Ground-space overlaps and the gap of a qubit chain with a matrix-product ground state

On an infinite chain with the states |0⟩, |1⟩, Ω has amplitudes ⋯A(s₁)A(s₂)⋯, where
A(0) = [[1,2], [1,0]]
A(1) = [[2,1], [1,1]]
In H = Σhᵢ, each h projects 3 adjacent sites on the kernel of their density matrix in Ω. Bound the bulk gap Δ.

All bounds are rounded outwards (lower ones down, upper ones up). Percentages come from the printed bounds.

The entries of A(s₁)A(s₂)A(s₃) give the 3-site states that occur in Ω:
(1,1): 5|000⟩ + 8|001⟩ + 7|010⟩ + 11|011⟩ + 7|100⟩ + 10|101⟩ + 8|110⟩ + 13|111⟩
(1,2): 6|000⟩ + 5|001⟩ + 8|010⟩ + 7|011⟩ + 6|100⟩ + 7|101⟩ + 10|110⟩ + 8|111⟩
(2,1): 3|000⟩ + 4|001⟩ + 3|010⟩ + 5|011⟩ + 4|100⟩ + 6|101⟩ + 5|110⟩ + 8|111⟩
(2,2): 2|000⟩ + 3|001⟩ + 4|010⟩ + 3|011⟩ + 4|100⟩ + 4|101⟩ + 6|110⟩ + 5|111⟩
They span 4 of 8 dimensions. Products of length 2 span all 2×2 matrices and 3 sites have exactly 4 zero-energy states. So on any longer stretch those differ only by their end indices, and Ω is the infinite chain's only one.

Lower bounds. Let εₘ be the least nonzero level of m consecutive terms with open ends. Terms more than 2 apart commute, so their products are ≥ 0, and ‖h‖ ≤ 1. Squaring the block and adding its translates, as Knabe did, then gives Δ ≥ (mεₘ − 2²)/(m − 2), which no length below makes positive. A semidefinite program also finds a γ for which H² − γH splits into positive m-term pieces and positive distant products, so Δ ≥ γ.
m | largest matrix | εₘ ≥ | unknowns in the program | γ | seconds
3 | 32 | 0.0992 | 78 | 0.0000151 | 0.02
4 | 64 | 0.1175 | 406 | 0.209 | 0.07
5 | 128 | 0.1491 | 1830 | 0.297 | 2
6 | 256 | 0.1827 | 7750 | 0.368 | 62
7 | 512 | 0.2167 | – | not run | 0.2
8 | 1024 | 0.2508 | – | not run | 1

The transfer map E(X) = ΣA(s)XA(s)ᵀ is [[5,4,4,5], [3,2,3,1], [3,3,2,1], [2,1,1,1]] on X₁₁,X₁₂,X₂₁,X₂₂. From (x + 1)(x³ − 11x² − x + 13) = 0 its top eigenvalue is λ = 10.98, with left eigenvector L = [[1,0.7783], [0.7783,0.6568]] and right R = [[1,0.5534], [0.5534,0.3112]]. The next in modulus is 1.096, so the correlation length is 0.434.

Inner products of n-site ground states are entries of Eⁿ:
E²: [[59,45,45,38], [32,26,25,21], [32,25,26,21], [18,14,14,13]]
E³: [[641,499,499,423], [355,276,277,232], [355,277,276,232], [200,155,155,131]]
E⁴: [[7045,5482,5482,4626], [3898,3035,3034,2560], [3898,3034,3035,2560], [2192,1706,1706,1441]]
E⁵: [[77369,60216,60216,50815], [42817,33324,33325,28119], [42817,33325,33324,28119], [24078,18739,18739,15813]]
They fix δ = ‖G_XY G_YZ − G_XYZ‖, where G projects on the zero-energy states of adjacent stretches X, Y, Z. Following Fannes, Nachtergaele and Werner, cover the chain by blocks XY of m terms, s = |X| = |Z| sites apart. Each is at least εₘ(1 − G), and those projectors add up to an operator with gap at least 1 − 2δ. Averaging over the s placements gives Δ ≥ (s/m)εₘ(1 − 2δ):
3+2+3 sites: δ ≤ 0.16, Δ ≥ (3/3)·0.0992·0.68 ≥ 0.0674
3+3+3 sites: δ ≤ 0.0282, Δ ≥ (3/4)·0.1175·0.9436 ≥ 0.0831
4+3+4 sites: δ ≤ 0.0184, Δ ≥ (4/5)·0.1491·0.9632 ≥ 0.114
4+4+4 sites: δ ≤ 0.00161, Δ ≥ (4/6)·0.1827·0.99678 ≥ 0.121
5+4+5 sites: δ ≤ 0.0016, Δ ≥ (5/7)·0.2167·0.9968 ≥ 0.154
5+5+5 sites: δ ≤ 0.000235, Δ ≥ (5/8)·0.2508·0.99953 ≥ 0.156
Nachtergaele's martingale method instead sorts an excitation by the leftmost site Z at which it leaves the ground space. If YZ has n sites and m terms, X is infinite and δ√n < 1, then Δ ≥ εₘ(1 − δ√n)²/m:
∞+4+1 sites: δ ≤ 0.00375, δ√5 ≤ 0.009, Δ ≥ 0.0992·0.991²/3 ≥ 0.0324
∞+5+1 sites: δ ≤ 0.00112, δ√6 ≤ 0.003, Δ ≥ 0.1175·0.997²/4 ≥ 0.0291
∞+6+1 sites: δ ≤ 0.000043, δ√7 ≤ 0.001, Δ ≥ 0.1491·0.999²/5 ≥ 0.0297
∞+7+1 sites: δ ≤ 0.000011, δ√8 ≤ 0.001, Δ ≥ 0.1827·0.999²/6 ≥ 0.0303
∞+8+1 sites: δ ≤ 0.000001, δ√9 ≤ 0.001, Δ ≥ 0.2167·0.999²/7 ≥ 0.0308
∞+9+1 sites: δ ≤ 0.000001, δ√10 ≤ 0.001, Δ ≥ 0.2508·0.999²/8 ≥ 0.0312

One site has density matrix [[0.370,0.483], [0.483,0.630]]. A single mode Σₓe^(ikx)(Oₓ − ⟨O⟩)Ω is orthogonal to Ω, so Δ is at most its energy f/S, where f and S are the Fourier sums over all x of ⟨O₀†HOₓ⟩ and of the connected Cₓ = ⟨O₀†Oₓ⟩. Cₓ and S come from unrounded values. Leaving out each O that repeats a bound:
O | ⟨O⟩ | C₀, C₁, C₂ | f | k | S | Δ ≤
|0⟩⟨0| | 0.370 | 0.233, −0.00321, 0.000328 | 0.2735 + 0.07295 cos k − 0.0003607 cos 2k | π | 0.2402 | 0.834
|0⟩⟨1| | 0.483 | 0.397, 0.00326, −0.000275 | 0.4752 + 0.1488 cos k − 0.0008072 cos 2k | π | 0.3899 | 0.836
|1⟩⟨0| | 0.483 | 0.137, 0.00326, −0.000275 | 0.1607 + 0.05220 cos k − 0.0002368 cos 2k | π | 0.1299 | 0.834
Optimizing a plane wave of one tensor that replaces the A's on 1, 2, 3, 4, 5, 6 sites (4, 8, 16, 32, 64, 128 parameters, 0.05 s) gives Δ ≤ 0.824, 0.824, 0.824, 0.824, 0.824, 0.824 at k = π.

So 0.368 ≤ Δ ≤ 0.824, a width of 55% of the upper bound. Overlapping blocks reach 19% of the upper bound, and the martingale method 3.9%.